Ground state of 9 particles with the Riesz repulsion 1/r⁶ in a 3D harmonic trap

9 identical classical particles move in 3 dimensions, each with the energy U = ρ²/2 at distance ρ from the centre. Each of the 36 pairs adds v = 1/r⁶, with r the straight-line distance. Enclose the lowest energy E₀ over all configurations.

Bounds are rounded outwards (lower ones down, upper ones up). Gaps come from the printed bounds.

The tangent in r² at r = 1.65 gives v ≥ 0.19822 − 0.054608r² (rounded outwards). As Σ_pairs r² ≤ 9 Σρ², each particle is left with U − 0.491472ρ² ≥ 0, and E₀ ≥ 7.13.

The best of 600 numerical descents (point group D3h), with its particles grouped by ρ, and with distances and energies from the unrounded positions:
particles | ρ | nearest r | ΣU | Σv within
9 | 1.18 to 1.34 | 1.426 | 6.839 | 2.280
The total, verified and rounded up, gives E₀ ≤ 9.119.

Let K(x, x′) = Σ_m K_m(ρ, ρ′) P_m(cos γ), with Legendre polynomials of the angle γ at the centre. If each K_m is a positive semidefinite form in a few functions of ρ, then Σ_ij K, with i = j included, is a sum of squares. Subtracting it and sharing the one-body terms among the pairs gives E₀ ≥ 36 min [v − 2K(x, x′) + W(x) + W(x′)] with W = [U − K(x, x)]/8. With functions adapted to the trial configuration above, a semidefinite program picks K at sampled positions, and the minimum is then bounded rigorously on small cells, and far out by the growth of U. Its dual, the relaxed optimum, is a pair distribution that no configuration need have. The table gives its (uncertified) particle count and mean ρ. Gaps are relative to 9a|v′(a)| = 6.32, with a = 1.43 the median nearest distance.
functions for m = 0, 1, … | relaxed optimum | lower bound | gap | seconds
3 1 | 9 at 1.1 | 7.22 | 30% | 6.1
3 1 1 1 | 9 at 1.08 | 7.76 | 22% | 6.5
4 2 2 1 1 1 | 9 at 1.19 | 8.958 | 2.5% | 7.0
5 3 2 2 2 1 1 | 9 at 1.23 | 9.012 | 1.7% | 8.3
5 4 3 3 2 2 2 1 1 | 9 at 1.23 | 9.059 | 0.95% | 8.3

A harmonic costs nothing on a thin shell where its own sum vanishes. On the trial's largest row, the unrounded angles give Σ_ij P_m(cos γ) = 0, 0.05, 0.33, 1.92, 30, 8.96, 0.0001, 8.44 for m = 1 to 8. Of the best kernel's gap of 0.060 (with shares from unrounded values), 36% is the trial's Σ_ij K, led by m = 3 (28%) and m = 7 (7%). Passing from sampled positions to whole cells loses 3%, and the rest is pairs above the minimum.

In all, 9.059 ≤ E₀ ≤ 9.119, a gap of 0.95% against the tangent's 31%.